Six spin-polarized electrons on Haldane's sphere at 2l = 13 with softened Coulomb repulsion in the n = 2 level

N = 6 spin-polarized electrons share the 14 orbitals of one Landau level on a sphere, a finite shell with l = 13/2. That is the value 2l = 2 N + 1 of the anti-Pfaffian ν = 1/2 state. With n_m the number of pairs of angular momentum 2l − m (m odd), and Haldane's pseudopotentials V_m as coefficients,
H = 0.4216 n₁ + 0.3863 n₃ + 0.3508 n₅ + 0.3168 n₇ + 0.295 n₉ + 0.2828 n₁₁ + 0.278 n₁₃.
These are the rounded values for 1/√(r² + 1) (in units of e²/εℓ) in the n = 2 Landau level, with r the chord in magnetic lengths ℓ and radius √(9/2). There is no neutralizing background. Bound the ground-state energy E.

Bounds are rounded outwards (lower ones down, upper ones up), and the certificate's constant down. Gaps come from the printed numbers.

The 7 numbers n_m ≥ 0 sum to 15. Spread evenly over the pair states they give 5.4530, the mean energy of all 3,003 states. The occupations 11100000000111 of the L_z orbitals give E ≤ 5.2978. An unrestricted determinant (90 ms) gives E ≤ 5.2978. The best vector in 151 occupation states (20 ms) gives E ≤ 5.2649. Gaps to the best upper bound are given as shares of the 0.1881 gained below that mean.

Minimizing ⟨H⟩ over mean n_m, under conditions that every state obeys, bounds E from below. The rank-k density multipole has the square G_k = 6 + 2 Σ R_k(m) n_m ≥ 0, where the 6j symbol in R_k(m) = 14(−1)^m{13/2 13/2 13−m; 13/2 13/2 k} makes it a polynomial in x = (13 − m)(14 − m)/97.5 − 1: R₁ = x, R₂ = (195 x² + 2 x − 65)/128.
With G₁ alone, the minimum 5.2348 has n₁ = 435/68 and n₉ = 585/68, where R₁ ≈ 0.600, −0.795 and G₁ = 0. Dually, with rounded multipliers, every V_m ≥ 0.3671 + 0.0908 R₁, and Σ R_k n_m ≥ −3, so E ≥ 15·0.3671 − 3·0.0908 ≥ 5.2341.
With G₁, …, G₄ alone, the minimum 5.2433 has n₁ ≈ 6.12, n₇ ≈ 3.70, n₉ ≈ 2.97 and n₁₃ ≈ 2.21, where R₄ ≈ −0.485, −0.378, −0.284, 1.000 and G₁ = G₃ = G₄ = 0. Dually, again with rounded multipliers, every V_m ≥ 0.3692 + 0.0920 R₁ + 0.0031 R₃ + 0.0037 R₄, so E ≥ 15·0.3692 − 3·0.0988 ≥ 5.2416.
With G₁, …, G₅ alone, the minimum 5.2438 has n₁ ≈ 6.11, n₇ ≈ 4.30, n₉ ≈ 0.756, n₁₁ ≈ 3.66 and n₁₃ ≈ 0.183, where R₅ ≈ −0.400, 0.016, 0.441, −0.212, −1.000 and G₁ = G₃ = G₄ = G₅ = 0.
Each row gives the bound, and the multipole that its minimum violates most, both from unrounded n_m.
conditions | E ≥ | gap | worst multipole | time
G_k, k ≤ 1 | 5.2348 | 16% | G₄ = −5.1 | <1 ms
G_k, k ≤ 2 | 5.2348 | 16% | G₄ = −5.1 | <1 ms
G_k, k ≤ 3 | 5.2348 | 16% | G₄ = −5.1 | <1 ms
G_k, k ≤ 4 | 5.2433 | 11% | G₇ = −1.2 | <1 ms
G_k, k ≤ 5 | 5.2438 | 11% | all ≥ 0 | <1 ms
Onsager's choice, subtracting the potential's own multipole expansion, gives 5.2202 (gap 24%).

A rounded certificate for the full linear program subtracts
0.047 G₁ + 0.0023 G₃ + 0.0036 G₄ + 0.0009 G₅
from H, leaving the constant −0.322800 and pair energies ≥ 0.371051. So E ≥ 15·0.371051 − 0.322800 ≥ 5.2429. The best trial state's excess of 0.0220 over that sits, by unrounded values, in G₄ (40%), G₃ (19%), n₅ (16%), n₃ (11%) and G₅ (10%), with the other 4% in smaller terms. The unrounded certificate, which isn't printed, proves the stronger 5.2438.

For cubic O, O†O + OO† has no three-body part, so it constrains the n_m too. Its positivity for O = a†a†a† (T1: 15 blocks up to 2×2, 30 ms) gives 5.2613 (gap 1.9%). Adding O = a†a†a (T2: 19 blocks up to 7×7, 80 ms) gives 5.2622 (gap 1.4%). In all, 5.2622 ≤ E ≤ 5.2649, with the lower bound from the run with T2, whose own certificate isn't printed.

The mean n_m at each optimum, and the structure factor from all the unrounded n_m (uncertified):
m | x | spread evenly | linear program | + T1, T2 | best trial
1 | 0.60 | 4.12 | 6.11 | 4.53 | 4.55
3 | 0.13 | 3.46 | 0 | 1.57 | 1.59
5 | −0.26 | 2.80 | 0 | 1.02 | 1.70
7 | −0.57 | 2.14 | 4.30 | 4.40 | 2.35
9 | −0.79 | 1.48 | 0.76 | 0.80 | 3.00
11 | −0.94 | 0.82 | 3.66 | 2.64 | 0.77
13 | −1.00 | 0.16 | 0.18 | 0.04 | 1.04
G_k/6 for k = 1, …, 12, linear program: 0, 2.24, 0, 0, 0, 0.91, 0.61, 0.41, 1.94, 0.46, 0.76, 0.65.
+ T1, T2: 0.00, 1.50, 0.47, 0.26, 0.39, 0.94, 0.56, 0.37, 1.62, 0.42, 0.62, 0.56.
Best trial: 0.00, 1.57, 0.30, 0.41, 0.42, 0.77, 0.44, 1.18, 0.38, 1.23, 0.42, 0.66.

Adding ⟨H⟩ ≤ 5.2649 and extremizing each quantity proves that every ground state has 4.12 ≤ ⟨n₁⟩ ≤ 4.72, 1.32 ≤ ⟨n₃⟩ ≤ 2.42, 8.02 ≤ ⟨G₂⟩ ≤ 10.11 and G₁ ≤ 0.0580. As L(L + 1) = 48.75 G₁, its angular momentum is L ≤ 1, out of a possible 24.